Quantum Max Cut on a 4-regular graph with 11 vertices and 22 edges, with weights

On 11 qubits, hᵢⱼ = (1 − SWAPᵢⱼ)/2 projects on a singlet. Bound the top eigenvalue λ of Σ w hᵢⱼ over the 22 edges:
w = 3 on 1–6, 3–8, 10–11
w = 2 on 1–4, 2–3, 3–4, 3–10, 4–5, 4–11, 5–7, 6–7, 7–8, 7–10, 9–10
w = 1 on 1–2, 1–5, 2–8, 2–11, 5–6, 6–9, 8–9, 9–11

Bounds are rounded outwards (lower ones down, upper ones up). Percentages come from the printed bounds, and the share of λ that the matching achieves is rounded down.

Any state's score bounds λ from below. A maximum cut, {1,3,5,7,9,11} | {2,4,6,8,10}, misses 1–5, 2–8, 5–7, 9–11, and scores 34/2 as a product state. Singlets on the matching 1–6, 3–8, 4–11, 5–7, 9–10 leave 1/4 on the other edges, and score 12 + 27/4 = 18.75.

From above, a star of d edges has Σh ≤ (d+1)/2, so the positive parts of 2⟨h⟩ − 1 form a fractional matching. Its dual, yᵢ + yⱼ ≥ w with y = 2 on {1,3,10} and 1 on {4…8,11} (0 elsewhere), gives λ ≤ (39 + 12)/2 = 25.5.

Squares of Hermitian operators are nonnegative, and expand by h² = h and {hᵢⱼ, hᵢₖ} = (hᵢⱼ + hᵢₖ − hⱼₖ)/2. Images are under (1 6)(2 9)(3 10)(4 7)(8 11).
  (5 − 2(h₁,₂ + h₁,₄) − h₁,₅ − 3h₁,₆)² = 25 − 10(h₁,₂ + h₁,₄) − 5.5h₁,₅ − 13.5h₁,₆ − 2h₂,₄ − (h₂,₅ + h₄,₅) − 3(h₂,₆ + h₄,₆) − 1.5h₅,₆, weight 6, 2 images
  (6 − 3(h₂,₃ + h₃,₈) − 2(h₃,₄ + h₃,₁₀))² = 36 − 16.5(h₂,₃ + h₃,₈) − 12(h₃,₄ + h₃,₁₀) − 3(h₂,₄ + h₂,₁₀ + h₄,₈ + h₈,₁₀) − 4.5h₂,₈ − 2h₄,₁₀, weight 5, 2 images
  (3 − (h₁,₄ + h₃,₄ + h₄,₁₁) − 2h₄,₅)² = 9 − 3(h₁,₄ + h₃,₄ + h₄,₁₁) − 5h₄,₅ − 0.5(h₁,₃ + h₁,₁₁ + h₃,₁₁) − (h₁,₅ + h₃,₅ + h₅,₁₁), weight 20, 2 images
  (3 − 2(h₄,₅ + h₅,₇))² = 9 − 6(h₄,₅ + h₅,₇) − 2h₄,₇, weight 2
  (2 − (h₂,₁₁ + h₄,₁₁ + h₁₀,₁₁))² = 4 − 2(h₂,₁₁ + h₄,₁₁ + h₁₀,₁₁) − 0.5(h₂,₄ + h₂,₁₀ + h₄,₁₀), weight 30, 2 images
  (3 − 2(h₂,₃ + h₂,₈ + h₃,₈))² = 9 − 6(h₂,₃ + h₂,₈ + h₃,₈), weight 6, 2 images
The weighted sum is ≥ 0, with constant 2×6×25 + 2×5×36 + 2×20×9 + 2×9 + 2×30×4 + 2×6×9 = 1386. Dropping non-edges, each coefficient of −h should reach 60w:
  1–2, 6–9: 6×10 = 60
  1–4, 6–7: 6×10 + 20×3 = 120
  1–5, 5–6: 6×5.5 + 6×1.5 + 20×1 = 62
  1–6: 2×6×13.5 = 162, short by 18
  2–3, 9–10: 5×16.5 + 6×6 = 118.5, short by 1.5 each
  2–8, 9–11: 5×4.5 + 6×6 = 58.5, short by 1.5 each
  2–11, 8–9: 30×2 = 60
  3–4, 7–10: 5×12 + 20×3 = 120
  3–8, 10–11: 5×16.5 + 30×2 + 6×6 = 178.5, short by 1.5 each
  3–10: 2×5×12 = 120
  4–5, 5–7: 6×1 + 20×5 + 2×6 = 118, short by 2 each
  4–11, 7–8: 20×3 + 30×2 = 120
Since h ≤ 1, λ ≤ (1386 + 31)/60 < 23.6167.

Diagonalization certifies 21.5916 ≤ λ ≤ 21.5917. Measured from the lower end, the stars are 18% off and these squares 9.4%. At level k of a hierarchy, a semidefinite program finds the best sum of squares of degree-k polynomials in Paulis or swaps:
  Pauli level 1 (30 moments): λ ≤ 32.1010, 49% off
  swap level 1 (540 moments, 0.2 s): λ ≤ 22.1619, 2.6% off
  Pauli level 2 (540 moments, 0.3 s): λ ≤ 21.8823, 1.3% off

Uncertified ⟨h⟩ at swap level 1 (in brackets, the top eigenstate), for one edge of each symmetry class: 0.55 (0.56) on 1–2, 0.54 (0.57) on 1–4, 0.24 (0.25) on 1–5, 0.78 (0.77) on 1–6, 0.66 (0.66) on 2–3, 0.11 (0.04) on 2–8, 0.61 (0.59) on 2–11, 0.53 (0.56) on 3–4, 0.65 (0.64) on 3–8, 0.53 (0.54) on 3–10, 0.56 (0.40) on 4–5, 0.66 (0.68) on 4–11. The relaxation puts 17.747 on the 55 pairs within {1…11}, where a total spin ≥ 1/2 allows (11 − 1)(11 + 3)/8 = 17.5. That constraint alone gives 22.0635, closing 17% of the gap.

Total spin 11/2 scores 0. For each lower total spin S, the top eigenvalue, and its bound from swap level 1 with ⟨hS²⟩ = S(S+1)⟨h⟩ imposed:
  S = 9/2, irrep [10,1], dimension 11 − 1 = 10: 7.192; bound 7.193
  S = 7/2, irrep [9,2], dimension 55 − 11 = 44: 12.996; bound 13.303
  S = 5/2, irrep [8,3], dimension 165 − 55 = 110: 17.535; bound 17.943
  S = 3/2, irrep [7,4], dimension 330 − 165 = 165: 20.372; bound 20.820
  S = 1/2, irrep [6,5], dimension 462 − 330 = 132: 21.592; bound 22.055
Only S = 1/2 has a bound reaching λ.

By the printed squares alone, the matching achieves 18.75/23.6167 ≥ 79.3% of λ.